A particle in a polyiamond of 41 triangles

·· ·· ▼A ▲B ▼C ▲D ·· ·· ·· ··
·· ·· ▲E ▼F ▲G ▼H ▲I ▼J ▲K ··
·· ▲L ▼M ▲N ▼O ▲P ▼Q ▲R ▼S ··
·· ▼T ▲U ▼V ▲W ▼X ▲Y ▼Z ▲a ▼b
▼c ▲d ▼e ▲f ▼g ▲h ▼i ·· ·· ··
▲j ▼k ▲l ▼m ▲n ▼o ·· ·· ·· ··

These equilateral triangles of side 1 are joined along their common edges. Bound the lowest eigenvalue λ₁ of the continuum −∇² with hard walls. Is the uncorrected Crouzeix–Raviart level a lower bound?

Bounds are rounded outwards (lower ones down, upper ones up), and the tabulated levels μ are rounded down. Gaps and percentages come from the printed numbers.

The area is 41√3/4, so Faber–Krahn gives λ₁ ≥ 1.023. Along the three lattice directions, chord lengths ℓ are at most (5, 5, 5) in X and Y; (6, 5, 4) in G, O, U and V; (5, 5, 4) in P, W, Z and i. Each chord costs at least π²/ℓ², |∇ψ|² is 2/3 of the three squared derivatives' sum, and no triangle, listed or not, has a smaller Σ1/ℓ² than the first, so λ₁ ≥ (2π²/3)(1/25 + 1/25 + 1/25) ≥ 0.7895.

Crouzeix–Raviart functions are linear on each triangle and match only at edge midpoints. Their lowest level μ obeys μu = 16u − 4s, where s sums u over the other edges of an edge's two triangles. By Collatz–Wielandt, the largest s/u for any positive u on the 51 inner edges bounds μ from below:

edge | u | s | s/u ≤
AB | 13 | 16 + 32 = 48 | 3.693
BC | 16 | 13 + 32 + 14 = 59 | 3.688
BF | 32 | 13 + 16 + 34 + 55 = 118 | 3.688
CD | 14 | 16 + 34 = 50 | 3.572
DH | 34 | 14 + 59 + 51 = 124 | 3.648
EF | 34 | 32 + 37 + 55 = 124 | 3.648
EM | 37 | 34 + 34 + 66 = 134 | 3.622
FG | 55 | 32 + 34 + 59 + 79 = 204 | 3.710
GH | 59 | 34 + 55 + 79 + 51 = 219 | 3.712
GO | 79 | 55 + 59 + 87 + 92 = 293 | 3.709
HI | 51 | 34 + 59 + 34 + 62 = 189 | 3.706
IJ | 34 | 51 + 62 + 13 = 126 | 3.706
IQ | 62 | 51 + 34 + 83 + 61 = 229 | 3.694
JK | 13 | 34 + 13 = 47 | 3.616
KS | 13 | 13 + 33 = 46 | 3.539
LM | 34 | 37 + 21 + 66 = 124 | 3.648
LT | 21 | 34 + 42 = 76 | 3.620
MN | 66 | 37 + 34 + 87 + 86 = 244 | 3.697
NO | 87 | 79 + 66 + 86 + 92 = 323 | 3.713
NV | 86 | 66 + 87 + 75 + 91 = 319 | 3.710
OP | 92 | 79 + 87 + 83 + 93 = 342 | 3.718
PQ | 83 | 62 + 92 + 93 + 61 = 308 | 3.711
PX | 93 | 92 + 83 + 93 + 77 = 345 | 3.710
QR | 61 | 62 + 83 + 33 + 48 = 226 | 3.705
RS | 33 | 13 + 61 + 48 = 122 | 3.697
RZ | 48 | 61 + 33 + 54 + 30 = 178 | 3.709
TU | 42 | 21 + 75 + 59 = 155 | 3.691
UV | 75 | 86 + 42 + 59 + 91 = 278 | 3.707
Ue | 59 | 42 + 75 + 44 + 58 = 219 | 3.712
VW | 91 | 86 + 75 + 93 + 83 = 337 | 3.704
WX | 93 | 93 + 91 + 83 + 77 = 344 | 3.699
Wg | 83 | 91 + 93 + 66 + 58 = 308 | 3.711
XY | 77 | 93 + 93 + 54 + 45 = 285 | 3.702
YZ | 54 | 48 + 77 + 45 + 30 = 200 | 3.704
Yi | 45 | 77 + 54 + 36 = 167 | 3.712
Za | 30 | 48 + 54 + 9 = 111 | 3.700
ab | 9 | 30 | 3.334
cd | 19 | 44 + 25 = 69 | 3.632
de | 44 | 59 + 19 + 25 + 58 = 161 | 3.660
dk | 25 | 19 + 44 + 12 + 17 = 92 | 3.680
ef | 58 | 59 + 44 + 66 + 46 = 215 | 3.707
fg | 66 | 83 + 58 + 46 + 58 = 245 | 3.713
fm | 46 | 58 + 66 + 24 + 23 = 171 | 3.718
gh | 58 | 83 + 66 + 36 + 30 = 215 | 3.707
hi | 36 | 45 + 58 + 30 = 133 | 3.695
ho | 30 | 58 + 36 + 15 = 109 | 3.634
jk | 12 | 25 + 17 = 42 | 3.500
kl | 17 | 25 + 12 + 24 = 61 | 3.589
lm | 24 | 46 + 17 + 23 = 86 | 3.584
mn | 23 | 46 + 24 + 15 = 85 | 3.696
no | 15 | 30 + 23 = 53 | 3.534

So μ ≥ 16 − 4×171/46 = 26/23, from OP and fm. Liu's bound 1/λ₁ ≤ 1/μ + (0.1893h)² allows for what such functions miss on triangles of side h. With h = 1 it gives λ₁ ≥ 1.086. From above, take a continuous piecewise linear ψ with these values on the lattice with h = 1/2, where dots lie on the wall:

         ·   ·   ·   ·   ·
           ·   1   3   3   ·
             ·   5   7   5   ·   ·   ·
           ·   6  10  11   9   5   3   ·
         ·   7  12  15  14  11   7   3   ·
       ·   6  13  17  18  16  11   5   ·
     ·   4  11  17  19  18  13   7   ·   ·   ·
       ·   7  14  18  18  14   8   3   1   ·
 ·   ·   ·   9  14  16  13   8   ·   ·   ·
   ·   1   5  10  12  11   7   ·
     ·   3   6   8   8   5   ·
   ·   1   2   4   4   3   ·
 ·   ·   ·   ·   ·   ·   ·

With Σψ² = 6445 and Σψψ′ = 17724 over neighbouring pairs, λ₁ ≤ 32(19335 − 17724)/(19335 + 17724) ≤ 1.392. On finer meshes, the same two methods give:

h | edges | μ | lower | upper | gap/upper | time
1/2 | 225 | 1.2676 | 1.253 | 1.380 | 9.2% | 10 ms
1/4 | 942 | 1.2960 | 1.2922 | 1.3361 | 3.3% | 20 ms
1/8 | 3852 | 1.3068 | 1.3058 | 1.3218 | 1.2% | 60 ms
1/16 | 15576 | 1.31097 | 1.31072 | 1.31671 | 0.45% | 0.8 s (also bounding λ₂ to λ₅)

Given λ₂ ≥ 2.66 from the last mesh, Lehmann–Goerisch with 3133 quartic functions narrows this to 1.313681 ≤ λ₁ ≤ 1.313706.

At h = 1, μ ≈ 1.194. With λ₁ ≈ 1.31369, and from h = 1 to 1/16, μ/λ₁ − 1 is −9.1%, −3.5%, −1.3%, −0.52% and −0.21%. So μ isn't seen to exceed λ₁ on these meshes, though only Liu's term guarantees a bound. That term accounts for 24% of the slack at h = 1/2 and 8.4% at 1/16.